The best order of 7 unequal line charges in a linear harmonic trap

7 classical particles move on the x axis: 3 of kind A (charge q = 2, trap energy 0.5x²), 3 of kind B (charge q = 3, trap energy 0.5x²) and 1 of kind C (charge q = 9, trap energy 0.5x²). A pair at distance r adds −qq′ ln r. Find the order in the ground state, and enclose its energy E₀.

Bounds, including the cost of other orders, are rounded outwards (lower ones down, upper ones up), and the closest rival's energy down and its slack up. Percentages come from the printed bounds.

Clusters first. Write each trap energy as kx²/2. The k total 7, so Lagrange's identity bounds the trap energy below by Σ_pairs kk′r²/14, and each pair can be minimized alone.
pair | number | energy | best r | minimum
AA | 3 | (1/14)r² − 4 ln r | 5.292 | −4.6644
AB | 9 | (1/14)r² − 6 ln r | 6.481 | −8.2130
AC | 3 | (1/14)r² − 18 ln r | 11.225 | −34.5265
BB | 3 | (1/14)r² − 9 ln r | 7.937 | −14.1441
BC | 3 | (1/14)r² − 27 ln r | 13.748 | −57.2636
So E₀ ≥ −405.72. The sum of a triple's three such pair energies has the minimum (certified as below) AAA −12.607 (×1), AAB −19.704 (×9), AAC −72.331 (×3), BAB −29.324 (×9), BAC −99.237 (×9), BBB −39.313 (×1), BBC −125.552 (×3). Each pair lies in 5 triples, and dividing the total by 5 gives E₀ ≥ −396.00. The 35 clusters of 4, divided by 10, give −388.18. The 21 clusters of 5, divided by 10, give −381.67.

In a fixed order each pair energy is convex in x′ − x, so it lies above its tangent at trial positions, a constant force qq′/r. The particles then decouple. With G the net force on one from the others, minimizing kx²/2 − Gx gives E ≥ E_trial − Σ (kx − G)²/(2k) for that whole order. Take BBAAABC at −7.8, −4.8, −2.4, −0.7, 1, 3.4, 11.2. For each later particle, a row gives the distance, the pair energy and the force on that particle.
B₁ | 3, −9.8875, 3 | 5.4, −10.1184, 1.111 | 7.1, −11.7606, 0.845 | 8.8, −13.0485, 0.682 | 11.2, −21.7432, 0.804 | 19, −79.4999, 1.421
B₂ | 2.4, −5.2528, 2.5 | 4.1, −8.4659, 1.463 | 5.8, −10.5471, 1.034 | 8.2, −18.9372, 1.098 | 16, −74.8599, 1.688
A₃ | 1.7, −2.1225, 2.353 | 3.4, −4.8951, 1.176 | 5.8, −10.5471, 1.034 | 13.6, −46.9813, 1.324
A₄ | 1.7, −2.1225, 2.353 | 4.1, −8.4659, 1.463 | 11.9, −44.5777, 1.513
A₅ | 2.4, −5.2528, 2.5 | 10.2, −41.803, 1.765
B₆ | 7.8, −55.4613, 3.462
particle | G | kx | slack
B₁ | −7.863 | −7.8 | 0.0020
B₂ | −4.783 | −4.8 | 0.00014
A₃ | −2.276 | −2.4 | 0.0077
A₄ | −0.668 | −0.7 | 0.00051
A₅ | 0.98 | 1 | 0.00020
B₆ | 3.437 | 3.4 | 0.00068
C₇ | 11.173 | 11.2 | 0.00036
The rows' pair energies sum to −146.0581 − 118.0629 − 64.546 − 55.1661 − 47.0558 − 55.4613, and the trap adds 114.0650. The minimum for BBAAABC is therefore in [−372.297, −372.285].

trial for BBAAABC | lower | upper | gap/(Σ_pairs qq′)
equal spacing 3.2 from −9.6, matched to the equilibrium | −450 | −341 | 48%
equilibrium rounded to 0.1 | −372.297 | −372.285 | 0.0053%
equilibrium rounded to 0.01 | −372.28997 | −372.28907 | 0.00039%
equilibrium rounded to 0.001 | −372.289247 | −372.289236 | 4.8×10⁻⁶%
Here Σ_pairs qq′ = 228. Measured from the final upper bound, the cluster bounds leave 15%, 10%, 7.0% and 4.1%.

The closest rival, BBBAAAC, taken at −8, −5, −2.4, −0.3, 1.4, 3.3, 11, has the unbalanced forces 0.023, −0.086, −0.035, 0.156, 0.127, −0.115, −0.071, so it can't go below its energy less its slack, −371.253 − 0.034 = −371.287. Certifying all 70 orders (up to reflection) at their equilibria, in interval arithmetic, took 0.1 s. The table has the lowest 14 and the highest two.
rank | order | spacings | E, at least
1 | BBAAABC | 3.03, 2.43, 1.68, 1.69, 2.41, 7.77 | −372.289238
2 | BBBAAAC | 2.98, 2.62, 2.14, 1.69, 1.84, 7.69 | −371.27
3 | BBAABAC | 3.02, 2.42, 1.69, 2.06, 2.09, 7.67 | −370.42
4 | BBABAAC | 3.01, 2.42, 1.96, 2.02, 1.84, 7.69 | −370.15
5 | BABAABC | 2.97, 1.91, 2.12, 1.70, 2.41, 7.78 | −369.25
6 | BAABABC | 3.00, 1.73, 1.89, 2.05, 2.42, 7.77 | −367.81
7 | BAAABBC | 3.02, 1.74, 1.63, 2.02, 2.71, 7.75 | −367.71
8 | BABABAC | 2.96, 1.90, 2.13, 2.08, 2.09, 7.67 | −367.34
9 | BABBAAC | 2.95, 1.89, 2.42, 2.03, 1.84, 7.69 | −367.02
10 | BAABBAC | 3.00, 1.72, 1.88, 2.44, 2.09, 7.67 | −365.84
11 | ABBAABC | 1.89, 2.52, 2.15, 1.70, 2.41, 7.78 | −363.55
12 | ABABABC | 1.91, 2.33, 1.92, 2.05, 2.42, 7.78 | −362.13
13 | ABAABBC | 1.92, 2.35, 1.66, 2.02, 2.71, 7.75 | −362.06
14 | ABBABAC | 1.88, 2.51, 2.15, 2.08, 2.09, 7.68 | −361.61
69 | ABACBBA | 1.81, 2.37, 3.33, 4.09, 2.45, 1.78 | −288.63
70 | AABCBBA | 1.77, 1.70, 3.88, 4.08, 2.44, 1.78 | −284.61
The first equilibrium's energy is at most −372.289237. So −372.289238 ≤ E₀ ≤ −372.289237, and the ground state is BBAAABC. Any inequivalent order costs at least 1.0 more, about 0.44% of Σ_pairs qq′.